The total spin of the ground state of a Heisenberg magnet on a graph of six sites and seven bonds

Site i has spin sᵢ and spin vector Sᵢ (ħ = 1). How large can the total spin of a ground state be, and how much does a larger spin cost?
  (a) H = S₁·S₂ + S₂·S₃ + S₃·S₄ + S₃·S₅ + S₃·S₆ + S₄·S₆ + S₅·S₆, with all spins 1/2
  (b) H = 4S₁·S₂ + 3S₂·S₃ + 4S₃·S₄ + 4S₃·S₅ + 4S₃·S₆ + 4S₄·S₆ + 4S₅·S₆, with all spins 1/2

Bounds are rounded outwards (lower ones down, upper ones up). Percentages come from the rounded numbers as printed.

(a) First take 3a + 3b − c − d, where a = (1,2)(3,4)(5,6), b = (1,2)(3,5)(4,6), c = (1,4)(2,3)(5,6), d = (1,5)(2,3)(4,6) are products of singlets (↑↓ − ↓↑)/√2. Between two of them, Sᵢ·Sⱼ is −3/4 or 3/4 times the overlap if their bonds link i to j in an odd or even number of steps, and otherwise 0. So
  ⟨a|H|a⟩ = (3/4)(−1 − 1 − 1) = −9/4
  ⟨a|b⟩ = 1/2, ⟨a|H|b⟩ = (3/8)(−1 − 1 − 1 + 1 − 1 − 1) = −3/2
  ⟨a|c⟩ = −1/2, ⟨a|H|c⟩ = (−3/8)(−1 − 1 − 1 − 1) = 3/2
  ⟨a|d⟩ = −1/4, ⟨a|H|d⟩ = (−3/16)(−1 − 1 − 1 − 1 + 1 − 1 − 1) = 15/16
  ⟨b|H|b⟩ = (3/4)(−1 − 1 − 1) = −9/4
  ⟨b|c⟩ = −1/4, ⟨b|H|c⟩ = (−3/16)(−1 − 1 − 1 − 1 + 1 − 1 − 1) = 15/16
  ⟨b|d⟩ = −1/2, ⟨b|H|d⟩ = (−3/8)(−1 − 1 − 1 − 1) = 3/2
  ⟨c|H|c⟩ = (3/4)(−1 − 1) = −3/2
  ⟨c|d⟩ = 1/2, ⟨c|H|d⟩ = (3/8)(−1 − 1 − 1) = −9/8
  ⟨d|H|d⟩ = (3/4)(−1 − 1) = −3/2
and ⟨H⟩ = [9·(−9/4) + 18·(−3/2) − 6·(3/2) − 6·(15/16) + 9·(−9/4) − 6·(15/16) − 6·(3/2) − 3/2 + 2·(−9/8) − 3/2]/[9 + 18·(1/2) − 6·(−1/2) − 6·(−1/4) + 9 − 6·(−1/4) − 6·(−1/2) + 1 + 2·(1/2) + 1] = −34/13 ≤ −2.6153.

If the spins of two groups of sites add up to p ≥ q, the scalar product of their spin vectors is at least −q(p + 1). Over all pairs of a group with total spin S, Σ Sᵢ·Sⱼ = [S(S+1) − Σ sᵢ(sᵢ+1)]/2. Two groups of sites whose spins add up to p and q have, at total spin S, a scalar product of at least [S(S+1) − p(p+1) − q(q+1)]/2. When a block's field μ equals one of its allowed values of S, S(S+1)/2 − μS is least there. A multiplet of spin 1 or more has a member with Σᵢ Sᵢᶻ ≥ 1. On it, write H as the sum of the left sides in
  (1/4)[S₁·S₂ − (S₁ + S₂)ᶻ] ≥ (1/4)[(2 − 2·(3/4))/2 − 1] = −3/16
  (3/4)S₂·(S₁ + S₃) ≥ −(3/4)·(1/2)·2 = −3/4
  (1/4)S₃·(S₂ + S₄ + S₅) ≥ −(1/4)·(1/2)·(5/2) = −5/16
  (1/4)S₆·(S₄ + S₅) ≥ −(1/4)·(1/2)·2 = −1/4
  (1/4)[(S₃ + S₆)·(S₄ + S₅) − (S₃ + S₄ + S₅ + S₆)ᶻ] ≥ (1/4)[(2 − 2·2)/2 − 1] = −1/2
  (1/2)[S₃·S₄ + S₃·S₆ + S₄·S₆] ≥ (1/2)(3/4 − 3·(3/4))/2 = −3/8
  (1/2)[S₃·S₅ + S₃·S₆ + S₅·S₆] ≥ −3/8
  (1/4)Σᵢ Sᵢᶻ ≥ 1/4
The shared terms add up: 1/4 + 3/4 = 1 for S₁·S₂; −1/4 + 1/4 = 0 for S₁ᶻ, S₂ᶻ, S₃ᶻ, S₆ᶻ, S₄ᶻ, S₅ᶻ; 3/4 + 1/4 = 1 for S₂·S₃; 1/4 + 1/4 + 1/2 = 1 for S₃·S₄, S₃·S₅, S₄·S₆, S₅·S₆; 1/2 + 1/2 = 1 for S₃·S₆. So its energy is at least −5/2 = −2.5.

Every ground state therefore has spin 0, and reaching spin 1 costs at least −5/2 + 34/13 = 3/26 ≥ 0.1153. Numerically (uncertified) the two energies are −2.616 and −1.957, so that is 17% of the true cost.

(b) First take 3a + 3b − c, where a = (1,2)(3,4)(5,6), b = (1,2)(3,5)(4,6), c = (1,4)(2,3)(5,6). So
  ⟨a|H|a⟩ = (3/4)(−4 − 4 − 4) = −9
  ⟨a|b⟩ = 1/2, ⟨a|H|b⟩ = (3/8)(−4 − 4 − 4 + 4 − 4 − 4) = −6
  ⟨a|c⟩ = −1/2, ⟨a|H|c⟩ = (−3/8)(−4 − 3 − 4 − 4) = 45/8
  ⟨b|H|b⟩ = (3/4)(−4 − 4 − 4) = −9
  ⟨b|c⟩ = −1/4, ⟨b|H|c⟩ = (−3/16)(−4 − 3 − 4 − 4 + 4 − 4 − 4) = 57/16
  ⟨c|H|c⟩ = (3/4)(−3 − 4) = −21/4
and ⟨H⟩ = [9·(−9) + 18·(−6) − 6·(45/8) + 9·(−9) − 6·(57/16) − 21/4]/[9 + 18·(1/2) − 6·(−1/2) + 9 − 6·(−1/4) + 1] = −2643/260 ≤ −10.1653.

A multiplet of spin 1 or more has a member with Σᵢ Sᵢᶻ ≥ 1. On it, write H as the sum of the left sides in
  (3/2)[S₁·S₂ − (S₁ + S₂)ᶻ] ≥ (3/2)[(2 − 2·(3/4))/2 − 1] = −9/8
  (5/2)S₂·(S₁ + S₃) ≥ −(5/2)·(1/2)·2 = −5/2
  (1/2)S₃·(S₂ + S₄ + S₅) ≥ −(1/2)·(1/2)·(5/2) = −5/8
  (1/2)S₆·(S₄ + S₅) ≥ −(1/2)·(1/2)·2 = −1/2
  (3/2)[(S₃ + S₆)·(S₄ + S₅) − (S₃ + S₄ + S₅ + S₆)ᶻ] ≥ (3/2)[(2 − 2·2)/2 − 1] = −3
  2[S₃·S₄ + S₃·S₆ + S₄·S₆] ≥ 2(3/4 − 3·(3/4))/2 = −3/2
  2[S₃·S₅ + S₃·S₆ + S₅·S₆] ≥ −3/2
  (3/2)Σᵢ Sᵢᶻ ≥ 3/2
Here 3/2 + 5/2 = 4 for S₁·S₂; −3/2 + 3/2 = 0 for S₁ᶻ, S₂ᶻ, S₃ᶻ, S₆ᶻ, S₄ᶻ, S₅ᶻ; 5/2 + 1/2 = 3 for S₂·S₃; 1/2 + 3/2 + 2 = 4 for S₃·S₄, S₃·S₅, S₄·S₆, S₅·S₆; 2 + 2 = 4 for S₃·S₆. So its energy is at least −37/4 = −9.25.

Every ground state therefore has spin 0, and reaching spin 1 costs at least −37/4 + 2643/260 = 119/130 ≥ 0.9153. Numerically the two energies are −10.250 and −7.250, so that is 31% of the true cost.